Randomly cut springs in a harmonic sawtooth chain: the zero-point energy

Atoms of mass 1 on the infinite sawtooth chain (a base chain of A sites, with a tip B joined to both ends of each base bond) have one displacement x each. An A site (1/2 of all) has 2 tip bonds and 2 base bonds, and a B site has 2 tip bonds. A bond costs ½K(x_i − x_j)², with K = 2 (tip) and 1 (base). Independently, with probability 1/2, each base bond is removed.
Bound the quantum ground-state energy per atom, e, with ħ = 1.

Bounds and ranges, including those in percent, are rounded outwards (lower ends down, upper ends up). Gaps and other percentages come from the printed bounds.

Let ξ = 1 or 0 be the factor on a base bond's stiffness, so that ξ_k = ⟨ξᵏ⟩ = 1/2 for every k ≥ 1. With D the force-constant matrix in mass-weighted coordinates, e = ½ tr √D per atom. This is 1.02540 to 1.02543 if every ξ = 1, and 0.90027 to 0.90034 if every ξ = 0. It is jointly concave in the ξ's and, as a trace norm, jointly convex in their square roots. By Jensen's inequality, the uniform crystal with ξ = 1/2 gives e ≤ 0.9681, and that with ξ = 1/4 = ⟨√ξ⟩² gives e ≥ 0.9357. Raising one ξ lowers D^(−1/2), and with it the slope of e in any other, so e is also concave in the probability. Two pure domains thus give e ≥ 1/2 × 1.02540 + 1/2 × 0.90027 ≥ 0.9628.

At most μ₀ = 1 mode per atom can have ω > 0. The moments μ_k = tr Dᵏ per atom are sums over closed walks on the springs. Staying on one has the weight K(1/m_i + 1/m_j), and stepping to another at the same atom ±K/m. Using one base bond j times brings a factor ξ_j:
μ₁ = 4 + ξ₁ = 9/2
μ₂ = 24 + 8ξ₁ + 2ξ₂ + ξ₁² = 117/4
μ₃ = 160 + 60ξ₁ + 24ξ₂ + 12ξ₁² + 4ξ₃ + 6ξ₁ξ₂ = 417/2
μ₄ = 1120 + 448ξ₁ + 224ξ₂ + 96ξ₁² + 64ξ₃ + 96ξ₁ξ₂ + 8ξ₄ + 16ξ₁ξ₃ + 9ξ₂² + 2ξ₁²ξ₂ = 3093/2

Now 2e sums ω over the modes, and μ_k sums ω²ᵏ. By Hölder's inequality, e ≤ ½√(μ₀μ₁) ≤ 1.0607 and e ≥ ½√(μ₁³/μ₂) ≥ 0.8825. Polynomials that are nonnegative for ω ≥ 0 and have no odd power beyond ω, summed over the modes, do better:
(ω − 1.5)²(ω − 2.5)²(ω² + 8ω + 19.75) = ω⁶ − 20.75ω⁴ + 238.1875ω² − 480ω + 277.734375 ≥ 0, so 960e ≤ 277.734375μ₀ + 238.1875μ₁ − 20.75μ₂ + μ₃, or e ≤ 0.9908.
ω(ω − 2)²(ω − 3)²(31ω³ + 310ω² + 1111ω + 1500) = 31ω⁸ − 842ω⁶ + 8623ω⁴ − 50004ω² + 54000ω ≥ 0, so 108000e ≥ 50004μ₁ − 8623μ₂ + 842μ₃ − 31μ₄, or e ≥ 0.9297.

Such polynomials with n double roots need the moments up to μ_2n, and the best roots are Gauss nodes. The moments are exact, from an expansion in the fluctuations of ξ with the listed number of terms.
n | μ_2n/μ_(2n−1) | terms | e ≥ | e ≤ | gap/upper bound | seconds from n − 1 to n
2 | 7.42 | 43 | 0.937 | 0.986 | 5.0% | 0.003
3 | 7.67 | 125 | 0.9500 | 0.9731 | 2.4% | 0.003
4 | 7.78 | 327 | 0.9558 | 0.9689 | 1.4% | 0.005
5 | 7.84 | 782 | 0.9583 | 0.9670 | 0.90% | 0.007
6 | 7.88 | 1774 | 0.9599 | 0.9660 | 0.63% | 0.01
8 | 7.93 | 8286 | 0.9615 | 0.9650 | 0.36% | 0.04
10 | 7.95 | 36048 | 0.96229 | 0.96455 | 0.23% | 0.2
12 | 7.97 | 151038 | 0.96272 | 0.96430 | 0.16% | 1
14 | 7.97 | 619968 | 0.96298 | 0.96415 | 0.12% | 6
16 | 7.98 | 2515678 | 0.96315 | 0.96406 | 0.094% | 20
In all, 0.96315 ≤ e ≤ 0.96406.

The random mixture lies 0.02% to 0.13% above two pure domains. At other probabilities, with n = 15 or the domains for the lower bound:
probability | μ₁ | μ₂ | e ≥ | e ≤ | excess over domains
0.1 | 4.9 | 33.81 | 1.01288 (domains) | 1.01352 | at most 0.063%
0.25 | 4.75 | 32.0625 | 0.99422 | 0.99513 | 0.006% to 0.102%
0.75 | 4.25 | 26.5625 | 0.93155 (domains) | 0.93263 | at most 0.12%
0.9 | 4.1 | 25.01 | 0.91278 (domains) | 0.91354 | at most 0.083%